Density-matrix bounds for stibine (SbH₃) along its umbrella motion at Sb, (8e, 7o)

The model geometry is C3v, with these bond lengths in Å: each Sb–H 1.72. Angle: H1–Sb–H2 91°. The three bonds of Sb make equal angles θ with a plane through it, and are tilted rigidly, at fixed azimuths, to θ = 0°, 10°, 15°, 20°, 25°, 30° and 40°. At each point H is the Coulomb Hamiltonian of 8 electrons in the 7 natural orbitals of a ¹A′ CASSCF/def2-SVP (core potential on Sb) solution, with 9 inner orbitals (6 a′, 3 a″) kept full. This finite model is defined by its integrals in double precision, and its lower bounds say nothing about the continuum.

Orbitals at 30° (Cs labels; main atomic weights):
1 (a′): on Sb; Sb 5s 79%, Sb 5p 10%
2 (a′): σ(Sb–H); Sb 5p 61%, H 1s 37%
3 (a′): σ(Sb–H1); Sb 5p 42%, H1 1s 38%
4 (a″): σ(Sb–H2, Sb–H3); H2/H3 1s 57%, Sb 5p 42%
5 (a′): σ*(Sb–H1); Sb 5p 56%, H1 1s 28%
6 (a″): σ*(Sb–H2, Sb–H3); Sb 5p 56%, H2/H3 1s 42%
7 (a′): σ*(Sb–H); H 1s 50%, Sb 5p 28%

E(θ) is H's lowest singlet eigenvalue, in millihartree (mEh) from −240.966 hartree. The correlation energy will mean its depth below the restricted Hartree–Fock solution of H that is reached from Φ, the closed-shell determinant of these orbitals with most weight in that state. How do the lower bounds hold up along this path, and do MP2 or coupled cluster fall below them?

Energy bounds are rounded outwards (lower ones down, upper ones up), and MP2, CCSD and CCSD(T) energies towards E. The bounds' gaps, and the percentages that follow, come from the printed numbers.

⟨H⟩ is linear in the one- and two-electron density matrices (the moments), so its minimum under conditions that every state obeys is a lower bound, here certified in interval arithmetic. The minimizing moments are called the optimum. With annihilators a, occupations n = a†a and their total N, ⟨B†B⟩ ≥ 0 for any linear combination B of monomials aa (D), a†a† (Q) or a†a (G). For aaa (T1) or a†aa (T2), the three-electron terms cancel in ⟨B†B + BB†⟩ ≥ 0. The moments are spin-invariant, and obey the sum rules ⟨X(N − 8)⟩ = ⟨XS_z⟩ = 0 for X = 1 or a†a.

Full CI gives the trial state Ψ (¹A′), which is numerically exact, so the gaps below are the lower bounds' own slack.
θ | natural occupations | weight of Φ | correlation energy | E ≤
0° | 1.99 1.98 1.95 1.95 0.07 0.02 0.02 | 0.94 | 55.7 | 24.854
10° | 2.00 1.97 1.96 1.96 0.06 0.03 0.03 | 0.94 | 57.4 | −0.144
15° | 2.00 1.97 1.96 1.96 0.05 0.03 0.03 | 0.94 | 56.5 | −18.899
20° | 2.00 1.97 1.96 1.96 0.05 0.03 0.03 | 0.95 | 55.3 | −35.484
25° | 2.00 1.97 1.96 1.96 0.04 0.03 0.03 | 0.95 | 54.5 | −47.885
30° | 2.00 1.97 1.96 1.96 0.04 0.04 0.03 | 0.95 | 54.3 | −55.009
40° | 2.00 1.97 1.96 1.96 0.04 0.04 0.03 | 0.94 | 56.9 | −51.319

Lower bounds, with each gap as a share of the correlation energy:
θ | DQ | DQG | DQG+T1 | DQG+T1+T2
0° | −13.6 (69%) | 17.39 (13%) | 23.686 (2.1%) | 24.769 (0.15%)
10° | −44.2 (77%) | −6.72 (11%) | −1.709 (2.7%) | −0.219 (0.13%)
15° | −65.4 (82%) | −24.81 (10%) | −20.555 (2.9%) | −18.966 (0.12%)
20° | −82.5 (85%) | −40.79 (9.6%) | −37.180 (3.1%) | −35.540 (0.10%)
25° | −93.3 (83%) | −52.79 (9.0%) | −49.568 (3.1%) | −47.930 (0.083%)
30° | −96.7 (77%) | −59.81 (8.8%) | −56.595 (2.9%) | −55.045 (0.066%)
40° | −87.0 (63%) | −55.71 (7.7%) | −52.677 (2.4%) | −51.351 (0.056%)
mean seconds | 0.08 | 0.1 | 0.3 | 1.9

Next is the DQG optimum, uncertified. An eigenvalue is the least value of a condition's mean square over B with coefficients of norm 1 (– if above −10⁻⁵).
θ | DQG gap | largest difference from Ψ's occupations | T1 eigenvalue | T2 eigenvalue | gap closed by T1
0° | 7.464 | 0.0089 | −0.0089 | −0.013 | 84%
10° | 6.576 | 0.0078 | −0.0082 | −0.011 | 76%
15° | 5.911 | 0.0065 | −0.0069 | −0.0098 | 72%
20° | 5.306 | 0.0051 | −0.0064 | −0.0098 | 68%
25° | 4.905 | 0.0061 | −0.0061 | −0.0091 | 66%
30° | 4.801 | 0.0062 | −0.0049 | −0.0073 | 67%
40° | 4.391 | 0.0055 | −0.0040 | −0.0056 | 69%

At 0°, where the DQG gap is largest in mEh, Ψ has the leading weights |2222000⟩ 0.944, |2220200⟩ 0.0088, |2202200⟩ 0.0088 (digits are occupations of that point's natural orbitals, in order). The DQG optimum violates T1, for example on orbitals 3 [σ(Sb–H1)], 4 [σ(Sb–H2, Sb–H3)], 5 [σ*(Sb–H)], 6 [σ*(Sb–H1)] and 7 [σ*(Sb–H2, Sb–H3)]. Take B₁ = a₇↑a₆↑a₄↑ and B₂ = a₆↑a₅↑a₃↑ (braces are anticommutators).
rounded mean of | Ψ | DQG
{B₁†, B₁} = n₄↑n₆↑n₇↑ + (1−n₄↑)(1−n₆↑)(1−n₇↑) = 1 − n₄↑ − n₆↑ − n₇↑ + n₄↑n₆↑ + n₄↑n₇↑ + n₆↑n₇↑ | 0.0130 | 0.0131
{B₂†, B₂} = n₃↑n₅↑n₆↑ + (1−n₃↑)(1−n₅↑)(1−n₆↑) | 0.0025 | 0.0004
{B₁†, B₂} = −[n₆↑ + (1−n₆↑)]a†₄↑a†₇↑a₅↑a₃↑ = −a†₄↑a†₇↑a₅↑a₃↑ | 0.0056 | 0.0058
In the last column the cross term's size exceeds the Cauchy–Schwarz limit √(0.0131×0.0004) = 0.0023. For B = B₁ − 2B₂, ⟨B†B + BB†⟩ = 0.0131 + 4×0.0004 − 4×0.0058 = −0.0085, against 0.0006 in Ψ. Alone, this 2×2 block gives E ≥ 17.51, closing 1.6% of the gap.

That optimum also violates T2, for example on orbitals 2 [σ(Sb–H)], 5 [σ*(Sb–H)] and 6 [σ*(Sb–H1)]. Take B₁ = a†₂↓a₅↑a₂↑ and B₂ = a†₆↓a₆↑a₅↑.
rounded mean of | Ψ | DQG
{B₁†, B₁} = n₂↑(1−n₂↓)n₅↑ + (1−n₂↑)n₂↓(1−n₅↑) = n₂↓ − n₂↑n₂↓ + n₂↑n₅↑ − n₂↓n₅↑ | 0.0041 | 0.0004
{B₂†, B₂} = n₅↑n₆↑(1−n₆↓) + (1−n₅↑)(1−n₆↑)n₆↓ | 0.0013 | −0.0005
{B₁†, B₂} = −[n₅↑ + (1−n₅↑)]a†₂↑a†₆↓a₆↑a₂↓ = −a†₂↑a†₆↓a₆↑a₂↓ | −0.0006 | −0.0017
The last column's −0.0005 for B₂ is already impossible, and the cross term makes it worse. For B = B₁ + B₂, ⟨B†B + BB†⟩ = 0.0004 − 0.0005 − 2×0.0017 = −0.0035, against 0.0042 in Ψ. Alone, this 2×2 block gives E ≥ 17.48, closing 1.2% of the gap.

At 30°, Ψ has the leading weights |2222000⟩ 0.948, |2112101⟩ 0.0063, |2121011⟩ 0.0063. The DQG optimum violates T1, for example on orbitals 2 [σ(Sb–H)], 3 [σ(Sb–H1)], 5 [σ*(Sb–H1)] and 7 [σ*(Sb–H)]. Take B₁ = a₇↑a₃↑a₂↑ and B₂ = a₅↑a₃↑a₂↑.
rounded mean of | Ψ | DQG
{B₁†, B₁} = n₂↑n₃↑n₇↑ + (1−n₂↑)(1−n₃↑)(1−n₇↑) = 1 − n₂↑ − n₃↑ − n₇↑ + n₂↑n₃↑ + n₂↑n₇↑ + n₃↑n₇↑ | 0.0061 | 0.0032
{B₂†, B₂} = n₂↑n₃↑n₅↑ + (1−n₂↑)(1−n₃↑)(1−n₅↑) | 0.0037 | 0.0022
{B₁†, B₂} = [n₂↑n₃↑ − (1−n₂↑)(1−n₃↑)]a†₇↑a₅↑ = −(1 − n₂↑ − n₃↑)a†₇↑a₅↑ | −0.0038 | −0.0037
In the last column the cross term's size exceeds the Cauchy–Schwarz limit √(0.0032×0.0022) = 0.0027. For B = B₁ + B₂, ⟨B†B + BB†⟩ = 0.0032 + 0.0022 − 2×0.0037 = −0.0020, against 0.0022 in Ψ. Alone, this 2×2 block gives E ≥ −59.79, closing 0.4% of the gap.

That optimum also violates T2, for example on orbitals 5 [σ*(Sb–H1)], 6 [σ*(Sb–H2, Sb–H3)] and 7 [σ*(Sb–H)]. Take B₁ = a†₅↓a₇↑a₆↑, B₂ = a†₆↓a₇↑a₅↑ and B₃ = a†₇↓a₆↑a₅↑.
rounded mean of | Ψ | DQG
{B₁†, B₁} = (1−n₅↓)n₆↑n₇↑ + n₅↓(1−n₆↑)(1−n₇↑) = n₅↓ − n₅↓n₆↑ − n₅↓n₇↑ + n₆↑n₇↑ | 0.0099 | 0.0099
{B₂†, B₂} = n₅↑(1−n₆↓)n₇↑ + (1−n₅↑)n₆↓(1−n₇↑) | 0.0099 | 0.0099
{B₃†, B₃} = n₅↑n₆↑(1−n₇↓) + (1−n₅↑)(1−n₆↑)n₇↓ | 0.0070 | 0.0071
{B₁†, B₂} = −[n₇↑ + (1−n₇↑)]a†₆↑a†₆↓a₅↓a₅↑ = −a†₆↑a†₆↓a₅↓a₅↑ | −0.0044 | −0.0038
{B₁†, B₃} = [n₆↑ + (1−n₆↑)]a†₇↑a†₇↓a₅↓a₅↑ = a†₇↑a†₇↓a₅↓a₅↑ | 0.0060 | 0.0078
{B₂†, B₃} = −[n₅↑ + (1−n₅↑)]a†₇↑a†₇↓a₆↓a₆↑ = −a†₇↑a†₇↓a₆↓a₆↑ | −0.0060 | −0.0078
For B = B₁ − B₂ − 2B₃, the last column gives ⟨B†B + BB†⟩ = 0.0099 + 0.0099 + 4×0.0071 + 2×0.0038 − 4×0.0078 − 4×0.0078 = −0.0066, against 0.0086 in Ψ. Alone, this 3×3 block gains next to nothing.

At 40°, Ψ has the leading weights |2222000⟩ 0.943, |2202200⟩ 0.0083, |2220020⟩ 0.0083. The DQG optimum violates T2, for example on orbitals 5 [σ*(Sb–H1)], 6 [σ*(Sb–H2, Sb–H3)] and 7 [σ*(Sb–H)]. Take B₁ = a†₆↓a₇↑a₅↑, B₂ = a†₅↓a₇↑a₆↑ and B₃ = a†₇↓a₆↑a₅↑.
rounded mean of | Ψ | DQG
{B₁†, B₁} = n₅↑(1−n₆↓)n₇↑ + (1−n₅↑)n₆↓(1−n₇↑) = n₆↓ − n₅↑n₆↓ + n₅↑n₇↑ − n₆↓n₇↑ | 0.0134 | 0.0143
{B₂†, B₂} = (1−n₅↓)n₆↑n₇↑ + n₅↓(1−n₆↑)(1−n₇↑) | 0.0134 | 0.0143
{B₃†, B₃} = n₅↑n₆↑(1−n₇↓) + (1−n₅↑)(1−n₆↑)n₇↓ | 0.0044 | 0.0036
{B₁†, B₂} = −[n₇↑ + (1−n₇↑)]a†₅↑a†₅↓a₆↓a₆↑ = −a†₅↑a†₅↓a₆↓a₆↑ | −0.0057 | −0.0045
{B₁†, B₃} = −[n₅↑ + (1−n₅↑)]a†₇↑a†₇↓a₆↓a₆↑ = −a†₇↑a†₇↓a₆↓a₆↑ | −0.0058 | −0.0077
{B₂†, B₃} = [n₆↑ + (1−n₆↑)]a†₇↑a†₇↓a₅↓a₅↑ = a†₇↑a†₇↓a₅↓a₅↑ | 0.0058 | 0.0077
For B = B₁ − B₂ + 2B₃, the last column gives ⟨B†B + BB†⟩ = 0.0143 + 0.0143 + 4×0.0036 + 2×0.0045 − 4×0.0077 − 4×0.0077 = −0.0096, against 0.0094 in Ψ. Alone, this 3×3 block, the better of two tried, gives E ≥ −55.68, closing 0.7% of the gap.

MP2, CCSD (iterated from the CISD amplitudes) and CCSD(T) are floating-point values for the same H, on the restricted Hartree–Fock solution that Φ relaxes to.
θ | HOMO–LUMO gap (hartree) | MP2 | CCSD | CCSD(T)
0° | 0.42 | 45.7 | 25.51 | 25.09
10° | 0.47 | 21.7 | 0.38 | 0.031
15° | 0.53 | 2.2 | −18.49 | −18.770
20° | 0.59 | −15.2 | −35.17 | −35.387
25° | 0.66 | −28.1 | −47.65 | −47.813
30° | 0.65 | −35.4 | −54.834 | −54.959
40° | 0.63 | −30.7 | −51.250 | −51.308
All the values shown lie above the upper bounds, and so above E.

One point's lower bound and another's upper bound enclose E(0°) − E(30°), which the trial energies put at 79.863.
conditions | at least | at most | width over that
DQG | 17.39 − (−55.009) = 72.399 | 24.854 − (−59.81) = 84.664 | 15%
DQG+T1 | 23.686 − (−55.009) = 78.695 | 24.854 − (−56.595) = 81.449 | 3.4%
DQG+T1+T2 | 24.769 − (−55.009) = 79.778 | 24.854 − (−55.045) = 79.899 | 0.15%
DQG+T1 proves that 30° is the lowest of these points in this orbital space, whereas DQG cannot rule out 40°.